Stacking of close-packed layers, with V₂, V₃, V₅ and V₆

An infinite stack of close-packed layers has each layer in position A, B or C, unlike the one below. Let δₖ be 1 if layers i − k and i have the same position, and 0 otherwise. The energy is the sum over i of w = V₂δ₂ + V₃δ₃ + V₅δ₅ + V₆δ₆. Bound the least energy per layer, E₀, over all sequences, for (V₂, V₃, V₅, V₆) = (4, 1, 5, 3), (−2, −2, 1, 1) and (−8, −8, 5, 1).

Call a layer h if its two neighbours have the same position, and c otherwise. Then δ₂ = 1 after h, δ₃ = 1 after cc, δ₅ = 1 after ccch, cchh, chhc, hccc or hhcc and δ₆ = 1 after ccccc, cchcc, chcch, chchh, chhhc, hcchc, hchch, hchhh, hhchc, hhhch or hhhhh. A sequence is a walk v → v′ on 16 states, the last four symbols, and w(x) is the cost of appending x. For any function u, u(v′) − u(v) telescopes, so E₀ ≥ min [w + u(v′) − u(v)] over all steps. Any cycle's mean cost is an upper bound, and the best u reaches the minimum mean cycle.

For (4, 1, 5, 3), no step is cheaper than appending c to ccch, so E₀ ≥ 0. Howard's policy iteration chooses one step p from each state, at first the cheapest. It keeps the best cycle, reroutes the states that miss it, and solves u(v) = w − (cycle mean) + u(v′) along p. The next round takes the steps of least w + u(v′). The table gives each round's p, after rerouting, and its u.

v | w(c) | w(h) | p₁ | u₁ | p₂ | u₂ | p₃ | u₃ | p₄ | u₄
cccc | 4 | 9 | c | 0 | h | 5/2 | h | 0 | h | 0
ccch | 0 | 9 | c | −5 | c | −3 | c | −6 | c | −6
cchc | 4 | 4 | c | −1 | h | 1/2 | h | −3 | h | −3
cchh | 5 | 4 | h | −1 | c | 5 | h | 0 | h | 0
chcc | 6 | 7 | c | −1 | c | 5/2 | c | 1 | c | 1
chch | 0 | 7 | c | −8 | c | 0 | c | −4 | c | −4
chhc | 6 | 4 | h | −5 | h | 7/2 | c | 1 | h | 0
chhh | 3 | 4 | c | −1 | h | 7/2 | h | −1 | h | −1
hccc | 1 | 9 | c | −3 | c | 0 | c | −2 | c | −2
hcch | 3 | 9 | c | −2 | c | 0 | c | −3 | c | −3
hchc | 1 | 7 | c | −4 | h | 7/2 | c | −1 | c | −1
hchh | 5 | 7 | c | −4 | c | 5 | c | 3 | c | 2
hhcc | 6 | 4 | h | −2 | h | 1/2 | h | −2 | h | −2
hhch | 3 | 4 | c | −5 | c | 3 | c | −1 | c | −1
hhhc | 6 | 7 | c | 0 | h | 13/2 | c | 1 | c | 1
hhhh | 0 | 7 | c | −4 | c | 3 | c | −2 | c | −2

Gaps are relative to the full range of the energy per layer, from the minimum to the maximum mean cycle, 4.
Round 1: repeating (c) = 3C gives E₀ ≤ 4. The worst step, cchc → chch, gives E₀ ≥ 4 − 8 + 1 = −3, a gap of 175%.
Round 2: repeating (ch) = 4H gives E₀ ≤ 7/2. A worst step, hchc → chcc, gives E₀ ≥ 1 + 5/2 − 7/2 = 0, a gap of 88%.
Round 3: repeating (hchcccc) = 7H gives E₀ ≤ 3. The worst step, chhc → hhch, gives E₀ ≥ 4 − 1 − 1 = 2, a gap of 25%.
Round 4: repeating (hchcccc) = 7H gives E₀ ≤ 3. Take u = u₄. Then no excess Δ = w + u(v′) − u(v) − 3 is negative:

v | u | Δ(c) | Δ(h)
cccc | 0 | 1 | 0
ccch | −6 | 0 | 12
cchc | −3 | 5 | 0
cchh | 0 | 2 | 0
chcc | 1 | 0 | 0
chch | −4 | 0 | 10
chhc | 0 | 1 | 0
chhh | −1 | 2 | 0
hccc | −2 | 0 | 2
hcch | −3 | 0 | 9
hchc | −1 | 0 | 1
hchh | 2 | 0 | 1
hhcc | −2 | 3 | 0
hhch | −1 | 0 | 4
hhhc | 1 | 0 | 2
hhhh | −2 | 0 | 4

Δ vanishes along chch → hchc → chcc → hcch → cchc → chch, which repeats (cchch), the polytype 15R with layers ABCACBCABACABCB, so E₀ = (2V₂ + V₃ + 2V₆)/5 = 3. Other cycles, such as (cccchch) = 7H, have no excess either. In all, 9 steps on 8 states lie on such cycles. The largest eigenvalue of their adjacency matrix is the root 1.1237 of x⁵ + x⁴ − x² − x − 1, whose logarithm, 0.117, is the residual entropy per layer. Now vary V₅ alone. As E₀ is concave, certificates at the crossings and limits (not shown) prove the whole table.

a ground state | E₀ | range
(ccchh) = 5H | 2 + V₅ | V₅ ≤ −1
(cccchh) = 18R | (11 + 5V₅)/6 | −1 ≤ V₅ ≤ −11/23
(cccchch) = 7H | (11 + 2V₅)/7 | −11/23 ≤ V₅ ≤ 5
(cchch) = 15R | 3 | V₅ ≥ 5

For (−2, −2, 1, 1), no step is cheaper than appending h to cchc, so E₀ ≥ −2.

v | w(c) | w(h) | p₁ | u₁ | p₂ | u₂ | p₃ | u₃
cccc | −1 | −1 | c | 0 | h | 2/3 | h | 2/3
ccch | 0 | −1 | c | 0 | h | 1/3 | h | 1/3
cchc | −1 | −2 | c | −1 | h | 2/3 | h | 1/3
cchh | 1 | −2 | h | −2 | h | 0 | h | 0
chcc | −1 | −1 | c | −1 | h | 2/3 | c | 1/3
chch | 0 | −1 | c | −1 | c | 4/3 | c | 1
chhc | −1 | −2 | c | −1 | c | 0 | h | −1/3
chhh | 1 | −2 | h | −1 | h | 2/3 | h | 2/3
hccc | −2 | −1 | c | −1 | c | 0 | c | 0
hcch | 1 | −1 | h | −2 | h | 1/3 | h | 1/3
hchc | −2 | −1 | c | −2 | c | 0 | c | −1/3
hchh | 1 | −1 | h | −1 | h | 1 | h | 1
hhcc | −1 | −2 | c | −1 | h | −1/3 | h | −1/3
hhch | 1 | −2 | c | 0 | h | 1/3 | h | 1/3
hhhc | −1 | −1 | c | −1 | c | 0 | c | 0
hhhh | 0 | −1 | c | 0 | c | 4/3 | c | 4/3

Gaps are relative to the full range, 1.
Round 1: repeating (c) = 3C gives E₀ ≤ −1. A worst step, ccch → cchh, gives E₀ ≥ −1 − 2 = −3, a gap of 200%.
Round 2: repeating (hhcchh) = 18R gives E₀ ≤ −4/3. A worst step, chcc → hccc, gives E₀ ≥ −1 − 2/3 = −5/3, a gap of 33%.
Round 3: repeating (hhcchh) = 18R gives E₀ ≤ −4/3. Take u = u₃. Then no excess Δ = w + u(v′) − u(v) + 4/3 is negative:

v | u | Δ(c) | Δ(h)
cccc | 2/3 | 1/3 | 0
ccch | 1/3 | 4/3 | 0
cchc | 1/3 | 1/3 | 0
cchh | 0 | 2 | 0
chcc | 1/3 | 0 | 1/3
chch | 1 | 0 | 1/3
chhc | −1/3 | 1/3 | 0
chhh | 2/3 | 5/3 | 0
hccc | 0 | 0 | 2/3
hcch | 1/3 | 7/3 | 0
hchc | −1/3 | 0 | 5/3
hchh | 1 | 1 | 0
hhcc | −1/3 | 2/3 | 0
hhch | 1/3 | 5/3 | 0
hhhc | 0 | 0 | 2/3
hhhh | 4/3 | 0 | 1/3

Δ vanishes along hhhh → hhhc → hhcc → hcch → cchh → chhh → hhhh, which repeats (cchhhh), the polytype 18R with layers ABCACACABCBCBCABAB, so E₀ = (4V₂ + V₃ + 2V₅)/6 = −4/3. No other cycle ties. A cheapest fault, …(cchhhh) h (cchhhh)…, pays 1/3 on hhhh → hhhh. Now vary V₅ alone.

a ground state | E₀ | range
(ccchh) = 5H | (5V₅ − 8)/5 | V₅ ≤ −2/5
(cccchh) = 18R | (5V₅ − 10)/6 | −2/5 ≤ V₅ ≤ −1/4
(cccchhhh) = 24R | (2V₅ − 7)/4 | −1/4 ≤ V₅ ≤ 1/2
(cchhhh) = 18R | (V₅ − 5)/3 | 1/2 ≤ V₅ ≤ 7/5
(chhhh) = 15R | −6/5 | V₅ ≥ 7/5

For (−8, −8, 5, 1), no step is cheaper than appending h to cchc, so E₀ ≥ −8.

v | w(c) | w(h) | p₁ | u₁
cccc | −7 | −3 | c | 0
ccch | 0 | −3 | c | 10
cchc | −7 | −8 | c | 3
cchh | 5 | −8 | h | 12
chcc | −3 | −7 | c | 3
chch | 0 | −7 | c | 9
chhc | −3 | −8 | c | 7
chhh | 1 | −8 | h | 13
hccc | −8 | −3 | c | −1
hcch | 1 | −3 | c | 11
hchc | −8 | −7 | c | 2
hchh | 5 | −7 | h | 13
hhcc | −3 | −8 | c | 3
hhch | 1 | −8 | c | 10
hhhc | −3 | −7 | c | 7
hhhh | 0 | −7 | c | 14

Round 1: repeating (c) = 3C gives E₀ ≤ −7. Take u = u₁. Then no excess Δ = w + u(v′) − u(v) + 7 is negative:

v | u | Δ(c) | Δ(h)
cccc | 0 | 0 | 14
ccch | 10 | 0 | 6
cchc | 3 | 0 | 5
cchh | 12 | 7 | 0
chcc | 3 | 0 | 8
chch | 9 | 0 | 4
chhc | 7 | 0 | 2
chhh | 13 | 2 | 0
hccc | −1 | 0 | 15
hcch | 11 | 0 | 5
hchc | 2 | 0 | 7
hchh | 13 | 6 | 0
hhcc | 3 | 0 | 7
hhch | 10 | 0 | 2
hhhc | 7 | 0 | 3
hhhh | 14 | 0 | 0

Δ vanishes along cccc → cccc, which repeats (c), the polytype 3C with layers ABC, so E₀ = V₃ + V₆ = −7. The only other such cycle, (h) = 2H, shares no state with it, so there is no residual entropy. Now vary V₅ alone.

a ground state | E₀ | range
(ccchh) = 5H | (5V₅ − 32)/5 | V₅ ≤ −8/5
(cccchh) = 18R | (5V₅ − 40)/6 | −8/5 ≤ V₅ ≤ −1
(cccchhhh) = 24R | (V₅ − 14)/2 | −1 ≤ V₅ ≤ 0
(c) = 3C | −7 | V₅ ≥ 0